Effective mass along ∇x from the ground state's density, in a rectangular lattice with plane group pg

In the infinite continuum, H = −∇² + (∇²√ρ)/√ρ has ground state √ρ, where

ρ = 1 − 0.25 C₁ − 0.7 C₂ − 0.2 C₃
C₁ = cos x
C₂ = sin x sin y
C₃ = sin 2y

The coordinates are the phases of the reciprocal basis vectors, in which ∇² = ∂x² + 1.5∂y². For small k along ∇x the lowest band is φ|k|². Bound φ = m/m*, which is also a mean-field condensate's superfluid fraction at this density.

Bounds are rounded outwards (lower ones down, upper ones up). Percentages come from the printed numbers.

For periodic u, the state √ρ exp(iκ(x + u)) has energy κ²J, where J = ⟨ρ|∇(x + u)|²⟩ is a mean over the cell. The best u is exact to order κ², so φ = min J. Subdividing the cell proves 0.16 ≤ ρ ≤ 1.84, so φ ≥ 0.16. By Cauchy–Schwarz, any conserved current also gives a lower bound. A uniform one gives φ ≥ 1/⟨1/ρ⟩ ≥ 0.76, and straight streamlines (Leggett) the mean of each line's harmonic mean, φ ≥ 0.81. At fixed x, ρ averages to 1 − 0.25 cos x, so the best u(x) gives the harmonic mean of that, φ ≤ 0.969.

Any u has a residual r = ∇·ρ∇(x + u), and correcting it would lower J by exactly ⟨r (−∇·ρ∇)⁻¹ r⟩. Replacing ρ there by its extremes puts the minimum between J − R/0.16 and J − R/1.84, where R = ⟨r (−∇²)⁻¹ r⟩. These nine waves are needed, with −∇²f = tf:

wave | t | mean square
f₁ = sin x | 1 | 1/2
f₂ = cos x sin y | 2.5 | 1/4
f₃ = sin y | 1.5 | 1/2
f₄ = cos x cos y | 2.5 | 1/4
f₅ = sin 2x | 4 | 1/2
f₆ = cos 2x sin y | 5.5 | 1/4
f₇ = sin x sin 2y | 7 | 1/4
f₈ = sin 2x cos 2y | 10 | 1/4
f₉ = cos x cos 3y | 14.5 | 1/4

∇x·∇C₁ = −f₁, ∇x·∇C₂ = f₂ and ∇x·∇C₃ = 0. So u = 0 has r = 0.25 f₁ − 0.7 f₂ and R = 0.25²×(1/2)/1 + 0.7²×(1/4)/2.5 ≈ 0.08025, giving 0.498 ≤ φ ≤ 0.957, which gains nothing from below. Next vary u in f₁ and f₂.

−∇·(C₁∇f₁) = f₅
−∇·(C₂∇f₁) = −f₆
−∇·(C₃∇f₁) = f₇
−∇·(C₁∇f₂) = (3/4) f₃ + (7/4) f₆
−∇·(C₂∇f₂) = (1/2) f₅ − (5/4) f₈
−∇·(C₃∇f₂) = −(1/4) f₄ − (11/4) f₉

With coefficients c₁ and c₂, J = 1 − 0.25 c₁ + 0.35 c₂ + 0.5 c₁² + 0.625 c₂². Near its minimum, u = 0.25 f₁ − 0.28 f₂ has J ≈ 0.9198 and
r = −0.0525 f₃ + 0.014 f₄ − 0.0355 f₅ − 0.2975 f₆ + 0.05 f₇ + 0.245 f₈ + 0.154 f₉.
Then R ≈ 0.00712 (its largest parts being 57% from f₆, 21% from f₈ and 13% from f₃), so 0.875 ≤ φ ≤ 0.916. The best u has the symmetry of ∇x·∇ρ, and all such waves up to a cutoff give:

symmetrized waves in u | J ≤ | φ ≥ | φ ≤ | width/(1 − φ) | time
5 with t ≤ 2.5 | 0.919 | 0.878 | 0.916 | 42% | 0.9 ms
11 with t ≤ 9 | 0.914 | 0.898 | 0.913 | 17% | 0.8 ms
26 with t ≤ 17.5 | 0.9109 | 0.9095 | 0.9108 | 1.5% | 0.9 ms
58 with t ≤ 42 | 0.91055 | 0.91041 | 0.91054 | 0.15% | 1 ms
128 with t ≤ 100 | 0.9105124 | 0.9105082 | 0.9105120 | 0.0042% | 2 ms
284 with t ≤ 220 | 0.91051119 | 0.91051114 | 0.91051119 | 5.6×10⁻⁵% | 4 ms

So 1.09828414 ≤ m*/m ≤ 1.09828421. Second order in ρ − 1 gives 1 − 0.08025, which is provably too high, by about 10% of 1 − φ. Along ∇y, φ lies in [0.8904, 0.8905], so that direction is heavier.

Changing the modulation gives:

ρ | second order | certified φ
1 − 0.125 C₁ − 0.35 C₂ − 0.1 C₃ | 0.9799 | [0.9794, 0.9795]
1 − 0.7 C₂ − 0.2 C₃ | 0.9510 | [0.9470, 0.9471]
1 − 0.25 C₁ − 0.2 C₃ | 0.9688 | [0.9681, 0.9682]
1 − 0.25 C₁ − 0.7 C₂ | 0.9198 | [0.9116, 0.9117]